A spin-6 Bose gas with collision energies 0, 1, 3, 3, 6, 8, 9: bounds for all particle numbers

N bosons of spin f = 6 share one spatial mode, so each has 13 states. With n_F the number of pairs of total spin F = 0, 2, 4, 6, 8, 10, 12,
H = n₂ + 3 n₄ + 3 n₆ + 6 n₈ + 8 n₁₀ + 9 n₁₂.
Bound the ground-state energy E_N for every N, and the energy per pair e = lim 2E_N/N².

After allowing for any numerical error, bounds are rounded outwards (lower ones down, upper ones up), and the certificate's constant and x_F terms down. Gaps and percentages come from the printed numbers.

The energy per pair is linear in the fractions x_F of pairs with each F, and any condensate bounds it from above. In one Zeeman state the x_F are squared Clebsch–Gordan coefficients, and the energies are about 9 for |6⟩, 8.522 for |5⟩, 7.733 for |4⟩, 6.698 for |3⟩, 6.325 for |2⟩, 5.860 for |1⟩ and 5.676 for |0⟩. The lowest has x = (1/13, 14/143, 252/2431, 400/3553, 350/2717, 15876/96577, 30492/96577). Among all superpositions of two Zeeman states, the following have the two lowest interior minima. The state √p |6⟩ + √(1 − p) |−6⟩ has at most 9 p² + 9 (1 − p)² + 3.18291 p(1 − p), which is at most 5.2958 at p = 1/2. The state √p |1⟩ + √(1 − p) |−1⟩ has at most 5.85992 p² + 5.85992 (1 − p)² + 10.31524 p(1 − p), which is at most 5.5088 at p = 1/2. A search over all 13 amplitudes finds nothing below the best of these, so e ≤ 5.2958, with x ≈ (0.07692, 0.24176, 0.14399, 0.03406, 0.00318, 0.00009, 0.50000).

For k = 1, …, 12, the rank-k multipole's square, N + 2 Σ R_k(F) n_F with the 6j symbol R_k(F) = 13{6 6 F; 6 6 k}, isn't negative. So G_k = Σ R_k(F) x_F ≥ −1/(N − 1), which tends to 0. Minimizing over the x_F under such conditions bounds e from below. Start from e ≥ 0 at x₀ = 1, and each time impose the violated one that gains most. Only the closest runners-up are named, and bounds come from the unrounded minima.
1. G₁ = (−42 x₀ − 39 x₂ − 32 x₄ − 21 x₆ − 6 x₈ + 13 x₁₀ + 36 x₁₂)/42 is −1 there. Imposing G₁ ≥ 0 gives e ≥ 4.8461, at x₀ = 6/13 and x₁₂ = 7/13. In its place, G₃ (which was −1.0) would give 2.0625, G₅ (which was −1.0) would give 1.3988 and G₁₁ (which was −1.0) would give 1.0000.
2. G₅ = (−5236 x₀ − 578 x₂ + 2320 x₄ − 903 x₆ − 930 x₈ + 1749 x₁₀ + 484 x₁₂)/5236 is −7/17 there. Imposing G₅ ≥ 0 gives e ≥ 5.1715, at x₂ ≈ 0.472, x₄ ≈ 0.009 and x₁₂ ≈ 0.519. In its place, G₁₁ (which was −0.46) would give 5.1309, G₇ (which was −0.46) would give 5.0743 and G₉ (which was −0.46) would give 5.0525.
3. G₈ = (49742 x₀ − 23902 x₂ + 17461 x₄ − 16485 x₆ + 18657 x₈ + 6193 x₁₀ + 121 x₁₂)/49742 is −0.222 there. Imposing G₈ ≥ 0 gives e ≥ 5.2816, at x₀ ≈ 0.0794, x₂ ≈ 0.2703, x₄ ≈ 0.1402 and x₁₂ ≈ 0.5101. In its place, G₁₀ (which was −0.17) would give 5.2490.
4. G₃ = (−308 x₀ − 184 x₂ + 19 x₄ + 140 x₆ + 58 x₈ − 132 x₁₀ + 121 x₁₂)/308 is −0.032 there. Imposing G₃ ≥ 0 gives e ≥ 5.2903, at x₀ ≈ 0.077, x₂ ≈ 0.243, x₄ ≈ 0.143, x₆ ≈ 0.036 and x₁₂ ≈ 0.501. In its place, G₁₀ (which was −0.022) would give 5.2903.
All 12 now hold. As Σ x_F = 1,
x₂ + 3 x₄ + 3 x₆ + 6 x₈ + 8 x₁₀ + 9 x₁₂ ≥ 5.29031 + 4.0502 G₁ + 1.4086 G₅ + 0.44031 G₈ + 0.27188 G₃ + 1.32213 x₈ + 1.04723 x₁₀,
so for every N, 5.29031 N(N − 1) − 6.17099 N ≤ 2E_N ≤ 5.2958 N(N − 1). This certificate is rounded.

Unrounded, the best condensate has, for k ≤ 8, G₁ = 0, G₂ ≈ 0.63, G₃ = 0, G₄ ≈ 0.21, G₅ = 0, G₆ ≈ 0.034, G₇ = 0, G₈ ≈ 0.0024. With its energy rounded up to 5.2958, the excess of 0.00549 over 5.29031 comes from the certificate's terms (multiplier times value in the unrounded state), led by 1.32213·0.00318 for x₈ (77%) and 0.44031·0.00243 for G₈ (19%). The other 4% is rounding and smaller terms.

Any q of the bosons have at least the q-particle ground energy, so that energy per pair also bounds e. It can be taken for the plain H, or after subtracting the best multiples of the G_k.
q | levels | e ≥, plain | e ≥, with G_k | gap | time
2 | 7 | 0.0000 | 5.2903 | 0.60% | 1 ms
3 | 25 | 2.9999 | 5.2906 | 0.56% | 0.3 s
4 | 86 | 3.5897 | 5.2923 | 0.38% | 0.9 s
6 | 676 | 4.2932 | 5.2935 | 0.25% | 3 s
Gaps are shares of 566/91 − 5.2958, the gain over the mean pair energy. So 5.2935 ≤ e ≤ 5.2958, with the lower bound from the row q = 6, whose own certificate isn't printed. With the energy capped at that upper bound, the linear program proves that the optimal condensate has 0.075 ≤ x₀ and a spin per boson, √(42 G₁), of at most 0.24.

At finite N, the bounds on E_N are:
N | ≥ (same certificate) | ≥ (linear program at this N) | ≤ (diagonalization) | ≤ (condensate)
4 | 19.3 | 20.7 | 21.6 | 31.8
5 | 37.4 | 38.8 | 43.0 | 53.0
6 | 60.8 | 62.1 | 64.4 | 79.5
8 | 123.4 | 124.3 | 128.5 | 148.3
9 | 162.6 | 163.1 | 170.9 | 190.7